Weighted clusters for a compass-type model on a bond-depleted triangular lattice, K = (1, 1)

Spins 1/2 with Pauli matrices σ = (X, Y, Z) sit on an infinite triangular lattice with 1/2 of its bonds removed. Its 2D cell has four sites (A1, A2, B1, B2), and B2(0,1) is B2 shifted by (0,1) cells. Each cell's six bonds form two symmetry classes:
class 1, K₁ = 1: x-bonds A1–B1, A1–B2(0,1); y-bonds A2–B1, A2–B2 (making chains)
class 2, K₂ = 1: z-bonds A1–A2(−1,0), A1–A2(−1,1) (making chains)
H = Σ K σᵞᵢσᵞⱼ counts each bond once. Here γ is the bond's own axis. Bound the ground-state energy per site, e.

Bounds are rounded outwards (lower ones down, upper ones up), and a tiny safety margin can shift even round values. Gaps and percentages come from the printed numbers.

Let k₁, k₂ be the means of ⟨σᵞσᵞ⟩ over each class. Then e = k₁ + 0.5 k₂. A symmetry that permutes the bonds' axes permutes X, Y and Z with them, by a rotation that includes time reversal if the permutation is odd. A site's half of its bonds splits by axis into anticommuting sums, with norms (1, 1) at A1 and (0.5, 0.5) at B1. Their squares add, so e ≥ −(1/2)√(1² + 1²) − (1/2)√(0.5² + 0.5²) ≥ −1.0607.

Any state bounds e from above. These repeat a unit along the given cell vectors, perhaps with commuting or disjoint gates on top, so that interval arithmetic can evaluate them on the infinite lattice.
optimized unit | repeated by | e ≤
four unentangled spins | (1,0) (0,1) | −0.75 + 10⁻⁶
four spins with 6 commuting gates exp(−iθSᶻSᶻ), one a bond, in local axes | (1,0) (0,1) | −0.8281
one 16-site cluster | (2,0) (0,2) | −0.8526
one 16-site cluster joined by three 4-site and one 3-site gate | (2,0) (0,2) | −0.8738

For Anderson's cluster bound, spread one cell's total couplings, 4 for k₁ and 2 for k₂, over the matching terms in a cluster, to make an operator W. Averaged over its symmetry copies, ⟨W⟩ = 4e in the ground state, so e ≥ λ/4 for its lowest eigenvalue λ. The weights can be tuned, and other terms added with weights that cancel over equivalent places, since neither changes that average. These are six of 48 clusters tried with tuned weights, each the best trade-off of bound and simplicity in its size range, except V, picked as a weaker contrast:
I, B1 with its two neighbours and two further sites: B1, A1, A2, A1(1,0), A2(−1,0)
II, a class-1 bond with its four neighbours and one further site: A1, B1, A2(−1,0), B2(0,1), A2(−1,1), A2, B1(−1,0)
III, A1 with its four neighbours and four further sites: A1, B1, B2(0,1), A2(−1,0), A2(−1,1), B1(−1,0), B2(−1,1), A2, A2(0,1)
IV, A1 with its four neighbours and six further sites: A1, A2(−1,0), A2(−1,1), B1(−1,0), B2(−1,1), A1(−1,0), B1, B2(0,1), A2, A2(0,1), A1(1,0)
V, B1 with its two neighbours and eight further sites: B1, A1, A2, A1(1,0), A2(−1,0), B2, B2(0,1), A1(1,−1), A2(−1,1), A1(0,−1), A2(0,1)
VI, A1 with its four neighbours and eight further sites: A1, A2(−1,0), A2(−1,1), B1(−1,0), B2(−1,1), A1(−1,0), B1, B2(0,1), A2, A2(0,1), A1(1,0), B2(−1,0), B1(−1,1)

The table has certified lower bounds on e, with the number of free weights in brackets. The gap is from a row's best bound to the best trial state's energy, relative to that energy's magnitude, 0.8738.
cluster | sites | bonds by class | equal weights | tuned weights | added pair terms | added four-site terms | gap | seconds
I | 5 | 2+2 | −1.0001 | none free | −1.0001 (1) | none free | 14% | <0.1
II | 7 | 4+2 | −0.9992 | −0.9671 (4) | −0.9671 (27) | not run | 11% | 0.2
III | 9 | 6+2 | −0.9952 | −0.9482 (2) | −0.9482 (21) | not run | 8.5% | 0.4
IV | 11 | 8+4 | −1.0003 | −0.9421 (4) | −0.9421 (44) | not run | 7.8% | 4
V | 11 | 6+6 | −0.9715 | −0.9660 (4) | −0.9150 (41) | not run | 4.7% | 13
VI | 13 | 10+4 | −1.0231 | −0.9331 (5) | −0.9253 (64)* | not run | 5.9% | 68
A * marks a search that stopped early. On V, tuned weights close 5.6% of the gap from −0.9715 and added pair terms 52%.

Number the sites of VI from 1 to 13. Each row's terms share its weight evenly.
for | terms | equal weight | mean in a ground state of that W | tuned weight
k₁ | 1–7, 1–8 | 0.8 | −0.781 | 1.9
k₁ | 2–4, 3–5 | 0.8 | −0.637 | 0.8
k₁ | 2–12, 3–13 | 0.8 | −0.914 | 0.3
k₁ | 4–6, 5–6 | 0.8 | −0.744 | 0.3
k₁ | 7–9, 8–10 | 0.8 | −0.438 | 0.7
k₂ | 1–2, 1–3 | 1 | −0.383 | 2
k₂ | 9–11, 10–11 | 1 | −0.897 | 0
Equal weights let k₁ be −0.914 on 2–12 but −0.438 on the equivalent 7–9. Tuning gives these two terms the weights 0.15 and 0.35, and both means become −0.633 in a mixture of the tuned W's lowest states. With these rounded weights, interval Cholesky factorization proves W ≥ −3.7331, so e ≥ −0.9333. The table's −0.9331 comes from a separate certificate, with the weights tuned to seven decimals.

The best lower bound is the table's entry for V with added pair terms, whose certificate isn't printed. So −0.9150 ≤ e ≤ −0.8738, which is 0.1238 to 0.1650 below the unentangled state's −0.75. Diagonalizing 16 sites with periods (2,0) (0,2) gives an uncertified −0.9080.
uncertified mean | optimum of cluster V | best trial state | difference × coefficient in e
k₁ | −0.6443 | −0.6219 | 0.0224
k₂ | −0.5414 | −0.5038 | 0.0188
The last column adds up to 0.0412, which is cluster V's gap.

Retuning cluster IV, without added terms, at other values of K₂ gives these bounds, beside its uncertified means:
K₂ | e ≥ | k₁ | k₂
0.25 | −0.7524 | −0.70 | −0.40
0.5 | −0.8075 | −0.69 | −0.48
0.75 | −0.8710 | −0.67 | −0.54
1.25 | −1.0200 | −0.61 | −0.65
1.5 | −1.1039 | −0.58 | −0.69
2 | −1.2873 | −0.52 | −0.77
Used as a trial state at another K₂, the original ground state has energy e + (0.5 k₂)(K₂ − 1), which can't be below that row's bound. Since e ≤ −0.8738, K₂ = 2 gives k₂ ≥ (−1.2873 + 0.8738)/0.5 ≥ −0.827 and K₂ = 0.25 gives k₂ ≤ (−0.7524 + 0.8738)/(−0.375) ≤ −0.323.